The mixture A₃B₂ in a three-dimensional trap, with Gaussian forces

Three bosons A of mass 1 and two bosons B of mass 3 move in ℝ³, each with p²/2m + ½mx² (ħ = ω = 1). A pair at distance r has V = 0.5 exp(−r²) for AA, V = −0.5 exp(−r²) for AB and V = −0.5 exp(−r²) for BB. E is the ground-state energy.

Bounds, including those on the pairs' levels, are rounded outwards (lower ones down, upper ones up). The gap and percentages come from the printed numbers.

The total mass is 3 + 6 = 9. Post's identity makes H − 3/2 a sum of pair terms ½wp² + ½kr² + V, with k = mm′/9 and w = (m + m′)²/(9mm′). Bazley's projection certifies their levels.
pair | number | k | w | √(wk) | first order | level ≥
AA | 3 | 1/9 | 4/9 | 0.2222 | 0.3333 + 0.0962 | 0.4119
AB | 6 | 1/3 | 16/27 | 0.44444 | 0.6667 − 0.1403 | 0.5123
BB | 1 | 1 | 4/9 | 0.66667 | 1.0000 − 0.2324 | 0.7571
So E ≥ 1.5 + 3 × 0.4119 + 6 × 0.5123 + 0.7571 = 6.5666.

The internal kinetic energy of A₃ and B₂ can be reshared, since any normalized mix of pᵢ − P/N, pⱼ − P′/N′ and two species' relative momentum is conjugate to r, with P and P′ their total momenta. A share s from N bosons of total mass M gives like pairs w = 4s/M, and n unlike pairs √w = Σ√(s(N − 1)²/Mn) + √((M + M′)²/9MM′n). A gives 0.16 (was 1/3) to AA and 0.84 (was 2/3) to AB; B gives 0.35 (was 1/3) to AB and 0.65 (was 2/3) to BB (0.22 s to optimize).
pair | w, rounded down | √(wk) | first order | level ≥
AA | 0.16 × 4/3 ≥ 0.21333 | 0.15396 | 0.2309 + 0.1357 | 0.3324
AB | [√(0.84 × 2/9) + √(0.35 × 1/36) + √(1/12)]² ≥ 0.67129 | 0.47304 | 0.7096 − 0.1329 | 0.5639
BB | 0.65 × 2/3 ≥ 0.43333 | 0.65828 | 0.9874 − 0.2341 | 0.7426
Now E ≥ 1.5 + 3 × 0.3324 + 6 × 0.5639 + 0.7426 = 6.6232.

From above take exp(−½Σar²), with a = 0.081 for AA, 0.4 for AB and 1.2 for BB. A pair has ⟨r²⟩ = (3/2)R and ⟨exp(−r²)⟩ = (1 + R)^(−3/2), where R is its resistance in a network of conductances a. Modes within A have stiffness 3 × 0.081 + 2 × 0.4 = 1.043 and within B have stiffness 3 × 0.4 + 2 × 1.2 = 3.6. Energies are rounded up.
pair | R | (3/4)a(1/m + 1/m′) | (3/4)kR | ⟨V⟩ | all such pairs
AA | 2/1.043 ≈ 1.9175 | 0.12150 | 0.15980 | 0.10034 | 1.14492
AB | (2/3)/1.043 + (1/2)/3.6 + 1/2.400 ≈ 1.19474 | 0.40000 | 0.29869 | −0.15377 | 3.26952
BB | 2/3.6 ≈ 0.55556 | 0.60000 | 0.41667 | −0.25771 | 0.75896
With the centre of mass, E ≤ 6.6734.

So 6.6232 ≤ E ≤ 6.6734. The gap 0.0502 is 3.4% of the trial state's Σ|⟨V⟩| = 1.48, and resharing closed 53% of Post's. Gaussians of the unrounded widths overshoot the reshared levels by totals of 0.0335 for AA, 0.0145 for AB and 0.0014 for BB, leaving 0.0008 for the trial state's extra kinetic energy and rounding. Attraction wins, as E is below the free 7.5.

Changing only AB gives:
V for AB | A's share to AB | Post | reshared | upper
0.5 exp(−r²) | 0.69 | 8.253 | 8.267 | 8.311
−0.25 exp(−r²) | 0.81 | 7.050 | 7.083 | 7.118
−exp(−r²) | 0.89 | 5.471 | 5.610 | 5.705